The one-dimensional soft-Coulomb model of O⁴⁺

Four electrons on a continuous line repel by w(r) = 1/√(r² + 1), in atomic units. A nucleus of charge 8 attracts each with v(x) = −8/√(x² + 1). E is the lowest singlet, and E′ the lowest triplet.

Bounds, including those on v and orbital energies, are rounded outwards (lower ones down, upper ones up). Gaps come from the printed numbers.

Cutting the line at ±8 with Neumann conditions can only lower E, and v ≥ −0.993 outside. With one, two, three or four electrons out there, their repulsion dropped and the rest bounded as below, the energy is at least −16.244 − 0.993 = −17.237, −12.767 − 2 × 0.993 = −14.753, −6.811 − 3 × 0.993 = −9.790 or −4 × 0.993 = −3.972. So a lower bound for |x| < 8 holds on the whole line, up to −17.237.

At the nucleus, v(0) = −8. Inside the cuts, orbitals 1 to 6 have energies of at least −6.811, −4.849, −3.560, −2.691, −2.090, −1.663. Dropping w gives E ≥ −2 × 6.811 − 2 × 4.849 = −23.320.

A preliminary trial state gives E ≤ −19.05. Bazley's inequality w ≥ P[P(w + c)⁻¹P]⁻¹P − c holds for any projection P and shift c > 0. If P keeps the orbital products with energy under the cutoff −19.05 + 6c, all others stay at or above −19.05, and a finite matrix gives the bound. Projected singly, the pairs in the orbitals (1,1,2,2), even or odd under exchange, would trade means for harmonic means:
pair | number | ⟨w⟩ | 1/⟨1/(w + 0.2)⟩ − 0.2
(1,1) even | 1 | 0.861 | 0.839
(1,2) odd | 3 | 0.741 − 0.081 ≈ 0.660 | 0.632
(1,2) even | 1 | 0.741 + 0.081 ≈ 0.822 | 0.791
(2,2) even | 1 | 0.699 | 0.638
First order is about −23.320 + 0.861 + 3 × 0.660 + 0.822 + 0.699 ≈ −18.958. The cutoff −17.85 keeps 31 singlets and gives −19.070. The best trial state's main configurations in the first eight orbitals have these uncertified weights.
orbitals | energy | in that matrix's lowest state | in the best trial state
(1,1,2,2) | −2 × 6.811 − 2 × 4.849 = −23.320 | 0.9583 | 0.9560
(1,1,2,4) | −2 × 6.811 − 4.849 − 2.691 = −21.162 | 0.0304 | 0.0318
(1,2,2,3) | −6.811 − 2 × 4.849 − 3.560 = −20.069 | 0.0071 | 0.0075
(1,1,3,3) | −2 × 6.811 − 2 × 3.560 = −20.742 | 0.0032 | 0.0033
(1,1,2,6) | −2 × 6.811 − 4.849 − 1.663 = −20.134 | 0.0007 | 0.0007
all others | – | 0.0003 | 0.0007

Rayleigh–Ritz with walls at ±8 gives upper bounds, and gaps are relative to w's effect, 4.27.
c | cutoff | Neumann states | lower | upper | gap | time
0.2 | −17.85 | 31 | −19.070 | −19.052 | 0.42% | 50 ms
0.5 | −16.05 | 80 | −19.0592 | −19.0532 | 0.14% | 70 ms
1 | −13.05 | 317 | −19.0551 | −19.0536 | 0.035% | 0.15 s
1.5 | −10.05 | 966 | −19.05415 | −19.05374 | 0.0096% | 0.63 s
So −19.05415 ≤ E ≤ −19.05374. Removing electrons in turn (the least spin is lowest, by Lieb–Mattis) leaves O⁵⁺ in [−16.24279, −16.24254], costing 2.81095 to 2.81161, then O⁶⁺ in [−12.76616, −12.76615], costing 3.47638 to 3.47664, then O⁷⁺ in [−6.81095, −6.81094], costing 5.95520 to 5.95522.

The same method encloses the other state.
state | bound without w (inside the cuts) | main orbitals and weight | lower | upper | minus E
lowest triplet | −22.031 | (1,1,2,3), 92% | −18.1827 | −18.1813 | [0.87104, 0.87285]

Heavier nuclei give:
nuclear charge | E | E′ − E
9 | [−22.31694, −22.31646] | [1.02916, 1.03124]
10 | [−25.62515, −25.62463] | [1.17973, 1.18215]
12 | [−32.34927, −32.34902] | [1.46345, 1.46437]